A strict-correlation bound on the ground state of four electrons hopping on 8 sites in a row

A finite lattice model has four spin-½ electrons, at most two per site. The sites are at A 0, B 1, C 2, D 3, E 4, F 5, G 6, H 7. The gate-screened pair energy 120(1/r − 1/√(r² + 36)) is rounded to w = 100, 41, 22, 13, 9, 6, 4 at distances r = 1, 2, 3, 4, 5, 6, 7. A pair on one site has w = 150. A neutralizing background, −(1/2)Σ_j w_ij, gives the rounded site energies v = A −173, B −221, C −238, D −245, E −245, F −238, G −221, H −173. With n_i counting the particles on site i, the Hamiltonian is Ĥ = T + Σ v_i n_i + W, where W is the total repulsion and T hops with amplitude −t = −50 along the bonds AB, BC, CD, DE, EF, FG, GH. E₀ is its lowest eigenvalue.

Bounds are rounded outwards (lower ones down, upper ones up). Gaps come from the printed numbers.

The pair energies are
    A   B   C   D   E   F   G   H
A 150 100  41  22  13   9   6   4
B     150 100  41  22  13   9   6
C         150 100  41  22  13   9
D             150 100  41  22  13
E                 150 100  41  22
F                     150 100  41
G                         150 100
H                             150

Upper bounds. Without hopping, a best configuration (list of occupied sites) is ACEG, with repulsion 41 + 13 + 6 + 41 + 13 + 41 = 155 and site energy −877, so E₀ ≤ −722. A trial vector from diagonalizing 784 states of least |S_z| gives E₀ ≤ −981.20, with ⟨n⟩ = A 0.30, B 0.66, C 0.59, D 0.46, E 0.46, F 0.59, G 0.66, H 0.30 (rounding makes them total 4.02). Gaps are relative to the 259.20 that hopping gains.

Lower bounds. For any potential u, Ĥ = (T + Σ (v_i + u_i) n_i) + (W − Σ u_i n_i). The first part describes free fermions, and is at least the sum of its lowest filled levels, which are rounded down here. The second is classical, and is at least its minimum over the 266 configurations.
1. Take u = 0. The filled levels sum to −2·331.94 − 2·301.97 = −1267.82. The classical minimum is 126, at ACFH. So E₀ ≥ −1141.82 (gap 62%).
2. Take u = −v, which leaves bare hopping. The filled levels sum to −2·93.97 − 2·76.61 = −341.16. The classical minimum is 155 − 877 = −722, at ACEG (tied with BDFH). So E₀ ≥ −1063.16 (gap 32%).
3. Take the mean field of the trial occupations, Σ_{j≠i} w_ij ⟨n_j⟩ + 75⟨n_i⟩, rounded and shifted: u = (0, 44, 73, 77, 77, 73, 44, 0). The filled levels sum to −2·263.16 − 2·248.72 = −1023.76. The classical minimum is 155 − 194 = −39, at ACEG (tied with BDFH). So E₀ ≥ −1062.76 (gap 31%).
4. Maximize over u, which is Kohn–Sham theory with the strictly correlated functional, and round: u = (0, 71, 97, 87, 87, 97, 71, 0). The filled levels sum to −2·246.35 − 2·230.15 = −953.00. The classical minimum is 155 − 255 = −100, at ACEG (tied with BCEG, BDFG and BDFH). So E₀ ≥ −1053.00 (gap 28%).

Before u is rounded, mixtures of the free ground states and of the classical minima share one density, A 0.40, B 0.60, C 0.50, D 0.50, E 0.50, F 0.50, G 0.60, H 0.40 (uncertified). The determinant of the filled levels is itself a trial state, with energy at most −951.5. The gap of 71.80 has two sources: the trial vector lies 17.36 above step 4's sum of levels and 54.44 above its classical minimum. Eight of the vector's likeliest configurations are
configuration | repulsion W | Σu | W − Σu above its minimum | probability
BCEG | 100 + 22 + 9 + 41 + 13 + 41 = 226 | 326 | 0 | 0.055
BDFG | 41 + 13 + 9 + 41 + 22 + 100 = 226 | 326 | 0 | 0.055
BCFG | 100 + 13 + 9 + 22 + 13 + 100 = 257 | 336 | 21 | 0.052
BDEG | 41 + 22 + 9 + 100 + 22 + 41 = 235 | 316 | 19 | 0.038
ACEG | 41 + 13 + 6 + 41 + 13 + 41 = 155 | 255 | 0 | 0.034
BDFH | 41 + 13 + 6 + 41 + 13 + 41 = 155 | 255 | 0 | 0.034
ACFG | 41 + 9 + 6 + 22 + 13 + 100 = 191 | 265 | 26 | 0.028
BCFH | 100 + 13 + 6 + 22 + 9 + 41 = 191 | 265 | 26 | 0.028

Changing the hopping, with u optimized anew and each gap relative to that hopping's gain:
t | E₀ ≥, with u = 0 | E₀ ≥, best u | E₀ ≤ | gap
2 | −856.4 | −735.15 | −722.77 | 1608%
5 | −867.0 | −754.88 | −727.19 | 534%
20 | −950.4 | −853.49 | −794.84 | 81%
50 | −1141.9 | −1053.00 | −981.20 | 28%
200 | −2152.3 | −2066.29 | −1989.54 | 6.1%